A donor in a square quantum well in a strong magnetic field

A unit charge sits at the origin, and the electron is kept to −0.5 < z < 0.5 by hard walls, with no image forces. In effective atomic units the nonrelativistic electron has H = ½(p + A)² − 500 − 1/r, with A = 500(−y, x, 0), so B = 1000, and the lowest Landau level is at 0. In the 3D continuum, enclose E, the second level with L_z = −3.

Bounds, including those on constants and percentages, are rounded outwards (lower ones down, upper ones up), as are the least and greatest depths. Gaps and percentages come from the printed numbers.

Binding is measured from the empty well's second level, 2π² ≈ 19.739209.

The Landau level n costs 1000n. Let Vₙ(z) be the attraction's element between levels 0 and n. A unit charge at the origin has V₀ = √500·[(15 − 18ζ² + 12ζ⁴ − 8ζ⁶)g + 30ζ − 16ζ³ + 8ζ⁵]/48, with ζ = √500·|z| and g = √π exp(ζ²) erfc ζ. That peaks at (5/16)√(500π) ≤ 12.39, where (Vₙ/V₀)² = 1/16, 9/640 and 5/1024 for n = 1, 2, 3, and falls as 1/|z| − 0.004/|z|³. On n ≥ 1, a computed matrix norm gives 1/r ≤ 0.43n√B, so the attraction and E use at most 0.43/√1000 + 19.740/1000 ≤ 0.034 of those levels' cost. Completing the square on them puts E between the second levels of the 1D wells V₀ and
  W = V₀ + Y/0.966,  Y = Σ Vₙχₙ over all n ≥ 1.
Freezing z gives χₙ = Vₙ/(1000n), and Schur's test allows the smoothed χₙ = (1000n + ½p_z²)⁻¹Vₙ, taken on the whole line. The table's Y is summed from unrounded Vₙ.
z | axial attraction | V₀ | V₁ | V₂ | frozen Y | smoothed Y
0 | ∞ | 12.4 | 3.10 | 1.5 | 0.011 | 0.0095
0.0225 | 44.4 | 11.8 | 2.70 | 1.2 | 0.0082 | 0.0074
0.045 | 22.2 | 10.6 | 1.97 | 0.71 | 0.0042 | 0.0042
0.09 | 11.1 | 8.05 | 0.913 | 0.21 | 8.6e-4 | 9.7e-4
0.18 | 5.56 | 4.99 | 0.234 | 0.024 | 5.5e-5 | 6.2e-5
0.45 | 2.22 | 2.18 | 0.0204 | 4.5e-4 | 4.2e-7 | 4.3e-7

The nodes of u″ = −q²u, q² = 2(depth + ε), count the levels below ε. Take ε = 15.13 with the frozen W's greatest depth in each step, and ε = 15.82 with V₀'s least. Start from u(0) = 0, by symmetry, and carry q and u′/u unrounded.
z | greatest | q | final u′/u | least | q | final u′/u
0 to 0.07 | 12.4 | 7.42 | 13.0 | 9.1 | 7.06 | 13.1
0.07 to 0.1 | 9.12 | 6.96 | 8.24 | 7.56 | 6.84 | 8.35
0.1 to 0.13 | 7.59 | 6.74 | 5.49 | 6.39 | 6.66 | 5.58
0.13 to 0.15 | 6.41 | 6.56 | 4.16 | 5.75 | 6.57 | 4.24
0.15 to 0.18 | 5.77 | 6.47 | 2.57 | 4.98 | 6.45 | 2.64
0.18 to 0.21 | 5 | 6.35 | 1.25 | 4.38 | 6.36 | 1.30
0.21 to 0.24 | 4.4 | 6.25 | 0.0584 | 3.9 | 6.28 | 0.103
0.24 to 0.27 | 3.92 | 6.17 | −1.10 | 3.51 | 6.22 | −1.07
0.27 to 0.31 | 3.53 | 6.11 | −2.74 | 3.1 | 6.15 | −2.73
0.31 to 0.37 | 3.11 | 6.04 | −6.08 | 2.62 | 6.07 | −6.09
0.37 to 0.5 | 2.64 | 5.96 | −8000 | 1.96 | 5.96 | 11200 (after a node)
With 0 and 1 nodes in z > 0, 15.13 ≤ E ≤ 15.82.

With fine steps, and χ₁ to χ_N smoothed and used in the trial f(z)(|0⟩ + Σχₙ|n⟩):
N | lower | upper | gap/binding | seconds
0 | 15.49148 | 15.49193 | 0.011% | 0.2
1 | 15.49147 | 15.49181 | 0.0080% | 0.2
3 | 15.49147 | 15.49180 | 0.0078% | 0.2
Relative gaps use the electron's binding energy at the best upper bound, 4.247409. The adiabatic approximation, which keeps V₀ alone, has its level between 15.49164 and 15.49193. So the fine steps account for a gap of at most 0.0069%, and that approximation misses at most 0.011% of the binding.

The adiabatic state has ⟨V₀⟩ ≈ 4.29 and √⟨z²⟩ ≈ 0.262 (uncertified), and rms distance from the axis √(8/1000) ≈ 0.0894.

Varying L_z:
L_z | lower | upper
0 | 15.02729 | 15.02800
−1 | 15.21620 | 15.21666
−2 | 15.36569 | 15.36606
−3 | 15.49147 | 15.49180
−4 | 15.60091 | 15.60121
−5 | 15.69817 | 15.69845